Density-matrix bounds for NSeN as N1–Se–N2 bends, (10e, 9o)

The model geometry is linear, with these bond lengths in Å: each N–Se 1.61. From there the angle N1–Se–N2 is set to θ = 90°, 105°, 120°, 135°, 150°, 165° and 180°. At each point H is the Coulomb Hamiltonian of 10 electrons in the 9 natural orbitals of a ¹A₁ CASSCF/cc-pVDZ solution, with 19 inner orbitals (10 a₁, 1 a₂, 3 b₁, 5 b₂) kept full. This finite model is defined by its integrals in double precision, and its lower bounds say nothing about the continuum.

Orbitals at 165° (C2v labels; main atomic weights; outer means beyond the valence shells):
1 (b₁): π(N–Se); Se 4p 63%, N 2p 37%
2 (a₁): in-plane π(N–Se); Se 4p 47%, N 2p 30%
3 (b₂): σ(N–Se); N 2p 79%, Se 4p 15%
4 (a₂): nonbonding π; N 2p 97%
5 (b₂): nonbonding; N 2p 90%
6 (a₁): in-plane π*(N–Se); N 2p 67%, Se 4p 27%
7 (b₁): π*(N–Se); N 2p 63%, Se 4p 37%
8 (a₁): σ*(N–Se); N 2p 60%, Se 4s 23%
9 (b₂): partly outer

E(θ) is H's lowest singlet eigenvalue, in millihartree (mEh) from −2508.381 hartree. The correlation energy will mean its depth below the restricted Hartree–Fock solution of H that is reached from Φ, the closed-shell determinant of these orbitals with most weight in that state. How do the lower bounds hold up along this path, and do MP2 or coupled cluster fall below them?

Energy bounds are rounded outwards (lower ones down, upper ones up), and MP2, CCSD and CCSD(T) energies towards E. The bounds' gaps, and the percentages that follow, come from the printed numbers.

⟨H⟩ is linear in the one- and two-electron density matrices (the moments), so its minimum under conditions that every state obeys is a lower bound, here certified in interval arithmetic. The minimizing moments are called the optimum. With annihilators a, occupations n = a†a and their total N, ⟨B†B⟩ ≥ 0 for any linear combination B of monomials aa (D), a†a† (Q) or a†a (G). For aaa (T1) or a†aa (T2), the three-electron terms cancel in ⟨B†B + BB†⟩ ≥ 0. The moments are spin-invariant, and obey the sum rules ⟨X(N − 10)⟩ = ⟨XS_z⟩ = 0 for X = 1 or a†a.

Full CI gives the trial state Ψ (¹A₁), which is numerically exact, so the gaps below are the lower bounds' own slack.
θ | natural occupations | weight of Φ | correlation energy | E ≤
90° | 1.98 1.97 1.97 1.83 1.75 0.27 0.18 0.04 0.03 | 0.77 | 241 | −228.57
105° | 1.98 1.97 1.97 1.83 1.56 0.45 0.18 0.03 0.03 | 0.69 | 250 | −218.46
120° | 1.98 1.98 1.96 1.84 1.34 0.67 0.17 0.04 0.02 | 0.59 | 251 | −214.77
135° | 1.98 1.97 1.95 1.85 1.74 0.28 0.16 0.05 0.02 | 0.77 | 230 | −226.13
150° | 1.97 1.97 1.94 1.87 1.81 0.21 0.15 0.06 0.02 | 0.80 | 228 | −233.69
165° | 1.97 1.97 1.93 1.87 1.85 0.17 0.15 0.08 0.02 | 0.82 | 228 | −236.63
180° | 1.98 1.97 1.92 1.88 1.87 0.15 0.15 0.09 0.01 | 0.82 | 228 | −236.75

Lower bounds, with each gap as a share of the correlation energy:
θ | DQ | DQG | DQG+T1 | DQG+T1+T2
90° | −1953 (716%) | −257.9 (12%) | −245.65 (7.1%) | −232.43 (1.6%)
105° | −1980 (705%) | −253.0 (14%) | −238.33 (7.9%) | −222.09 (1.5%)
120° | −1951 (692%) | −254.4 (16%) | −237.9 (9.2%) | −218.47 (1.5%)
135° | −2042 (790%) | −261.7 (15%) | −245.56 (8.4%) | −229.50 (1.5%)
150° | −2130 (832%) | −264.1 (13%) | −251.21 (7.7%) | −236.65 (1.3%)
165° | −2198 (860%) | −263.5 (12%) | −253.22 (7.3%) | −239.34 (1.2%)
180° | −2244 (880%) | −261.6 (11%) | −253.12 (7.2%) | −239.34 (1.1%)
mean seconds | 0.1 | 0.2 | 0.5 | 4.2

Next is the DQG optimum, uncertified. An eigenvalue is the least value of a condition's mean square over B with coefficients of norm 1 (– if above −10⁻⁵). At 105° and 120° another singlet is so close that the optimum may resemble a mixture of states.
θ | DQG gap | largest difference from Ψ's occupations | T1 eigenvalue | T2 eigenvalue | gap closed by T1
90° | 29.33 | 0.072 | −0.028 | −0.041 | 42%
105° | 34.54 | 0.11 | −0.022 | −0.041 | 42%
120° | 39.63 | 0.13 | −0.024 | −0.034 | 42%
135° | 35.57 | 0.10 | −0.024 | −0.033 | 45%
150° | 30.41 | 0.074 | −0.021 | −0.030 | 42%
165° | 26.87 | 0.046 | −0.017 | −0.025 | 38%
180° | 24.85 | 0.030 | −0.014 | −0.025 | 34%

At 120°, where the DQG gap is largest in mEh, Ψ has the leading weights |222220000⟩ 0.589, |222202000⟩ 0.270, |222111100⟩ 0.033 (digits are occupations of that point's natural orbitals, in order). The DQG optimum violates T1, for example on orbitals 1 [π(N–Se)], 4 [nonbonding π] and 7 [π*(N–Se)]. For B = a₇↑a₄↑a₁↑ (braces are anticommutators), {B†, B} = n₁↑n₄↑n₇↑ + (1−n₁↑)(1−n₄↑)(1−n₇↑) = 1 − n₁↑ − n₄↑ − n₇↑ + n₁↑n₄↑ + n₁↑n₇↑ + n₄↑n₇↑ has the mean 0.010 in Ψ, but −0.012 in that optimum. Alone, this inequality gives E ≥ −253.8, closing 1.5% of the gap.

That optimum also violates T2, for example on orbitals 1 [π(N–Se)], 2 [mixed], 4 [nonbonding π], 7 [π*(N–Se)] and 8 [σ*(N–Se)]. Take B₁ = a†₂↑a₄↑a₁↑ and B₂ = a†₈↑a₇↑a₄↑.
rounded mean of | Ψ | DQG
{B₁†, B₁} = n₁↑(1−n₂↑)n₄↑ + (1−n₁↑)n₂↑(1−n₄↑) = n₂↑ − n₁↑n₂↑ + n₁↑n₄↑ − n₂↑n₄↑ | 0.009 | 0.025
{B₂†, B₂} = n₄↑n₇↑(1−n₈↑) + (1−n₄↑)(1−n₇↑)n₈↑ | 0.019 | 0.000
{B₁†, B₂} = −[n₄↑ + (1−n₄↑)]a†₁↑a†₈↑a₇↑a₂↑ = −a†₁↑a†₈↑a₇↑a₂↑ | 0.005 | 0.012
In the last column B₂ has a mean square of about zero, which by Cauchy–Schwarz leaves no room for such a cross term. For B = B₁ − 2B₂, ⟨B†B + BB†⟩ = 0.025 + 4×0.000 − 4×0.012 = −0.023, against 0.065 in Ψ. Alone, this 2×2 block gains next to nothing.

At 165°, Ψ has the leading weights |222220000⟩ 0.817, |222111100⟩ 0.031, |222202000⟩ 0.031. The DQG optimum violates T1, for example on orbitals 2 [in-plane π(N–Se)], 6 [in-plane π*(N–Se)] and 9 [partly outer]. For B = a₉↑a₆↑a₂↑, {B†, B} = n₂↑n₆↑n₉↑ + (1−n₂↑)(1−n₆↑)(1−n₉↑) = 1 − n₂↑ − n₆↑ − n₉↑ + n₂↑n₆↑ + n₂↑n₉↑ + n₆↑n₉↑ has the mean 0.001 in Ψ, but −0.006 in that optimum. Alone, this inequality gives E ≥ −262.9, closing 2.2% of the gap.

That optimum also violates T2, for example on orbitals 1 [π(N–Se)], 3 [σ(N–Se)] and 7 [π*(N–Se)]. Take B₁ = a†₃↓a₇↓a₁↑ and B₂ = a†₃↑a₇↑a₁↑.
rounded mean of | Ψ | DQG
{B₁†, B₁} = n₁↑(1−n₃↓)n₇↓ + (1−n₁↑)n₃↓(1−n₇↓) = n₃↓ − n₁↑n₃↓ + n₁↑n₇↓ − n₃↓n₇↓ | 0.0145 | 0.0058
{B₂†, B₂} = n₁↑(1−n₃↑)n₇↑ + (1−n₁↑)n₃↑(1−n₇↑) | 0.0101 | 0.0012
{B₁†, B₂} = −[n₁↑ + (1−n₁↑)]a†₃↑a†₇↓a₇↑a₃↓ = −a†₃↑a†₇↓a₇↑a₃↓ | −0.0029 | −0.0075
In the last column the cross term's size exceeds the Cauchy–Schwarz limit √(0.0058×0.0012) = 0.0026. For B = B₁ + B₂, ⟨B†B + BB†⟩ = 0.0058 + 0.0012 − 2×0.0075 = −0.0080, against 0.0188 in Ψ. Alone, this 2×2 block gains next to nothing.

At 180°, Ψ has the leading weights |222220000⟩ 0.823, |222111100⟩ 0.029, |222202000⟩ 0.024. The DQG optimum violates T2, for example on orbitals 1, 2 [π(N–Se)] and 6, 7 [π*(N–Se)]. Take B₁ = a†₁↓a₇↑a₂↓ and B₂ = a†₁↓a₆↓a₁↑.
rounded mean of | Ψ | DQG
{B₁†, B₁} = (1−n₁↓)n₂↓n₇↑ + n₁↓(1−n₂↓)(1−n₇↑) = n₁↓ − n₁↓n₂↓ − n₁↓n₇↑ + n₂↓n₇↑ | 0.0168 | 0.0250
{B₂†, B₂} = n₁↑(1−n₁↓)n₆↓ + (1−n₁↑)n₁↓(1−n₆↓) | 0.0064 | −0.0003
{B₁†, B₂} = [(1−n₁↓) + n₁↓]a†₂↓a†₇↑a₆↓a₁↑ = a†₂↓a†₇↑a₆↓a₁↑ | 0.0061 | 0.0094
The last column's −0.0003 for B₂ is already impossible, and the cross term makes it worse. For B = B₁ − 2B₂, ⟨B†B + BB†⟩ = 0.0250 − 4×0.0003 − 4×0.0094 = −0.0138, against 0.0180 in Ψ. Alone, this 2×2 block gains next to nothing.

MP2, CCSD (iterated from the CISD amplitudes) and CCSD(T) are floating-point values for the same H, on the restricted Hartree–Fock solution that Φ relaxes to. A value below a lower bound is marked with the first rung that shows it. Unmarked values lie above E.
θ | HOMO–LUMO gap (hartree) | MP2 | CCSD | CCSD(T)
90° | 0.41 | −241.4 < DQG+T1+T2 | −213.7 | −222.5
105° | 0.35 | −216.1 | −200.6 | −214.1
120° | 0.32 | −203.8 | −191.3 | −213.15
135° | 0.38 | −236.5 < DQG+T1+T2 | −208.2 | −221.1
150° | 0.41 | −254.8 < DQG+T1 | −216.5 | −228.9
165° | 0.45 | −265.1 < DQG | −219.6 | −232.0
180° | 0.47 | −270.7 < DQG | −220.0 | −232.1
MP2 is below this H's exact energy at 90°, 135°, 150°, 165° and 180°, at 180° by at least −239.34 − (−270.7) = 31.36 mEh (14% of the correlation energy).

One point's lower bound and another's upper bound enclose E(120°) − E(180°), which the trial energies put at 21.98.
conditions | at least | at most | width over that
DQG | −254.4 − (−236.75) = −17.65 | −214.77 − (−261.6) = 46.83 | 293%
DQG+T1 | −237.9 − (−236.75) = −1.15 | −214.77 − (−253.12) = 38.35 | 180%
DQG+T1+T2 | −218.47 − (−236.75) = 18.28 | −214.77 − (−239.34) = 24.57 | 29%
Even the last rung cannot show that 180° is lower than 165°.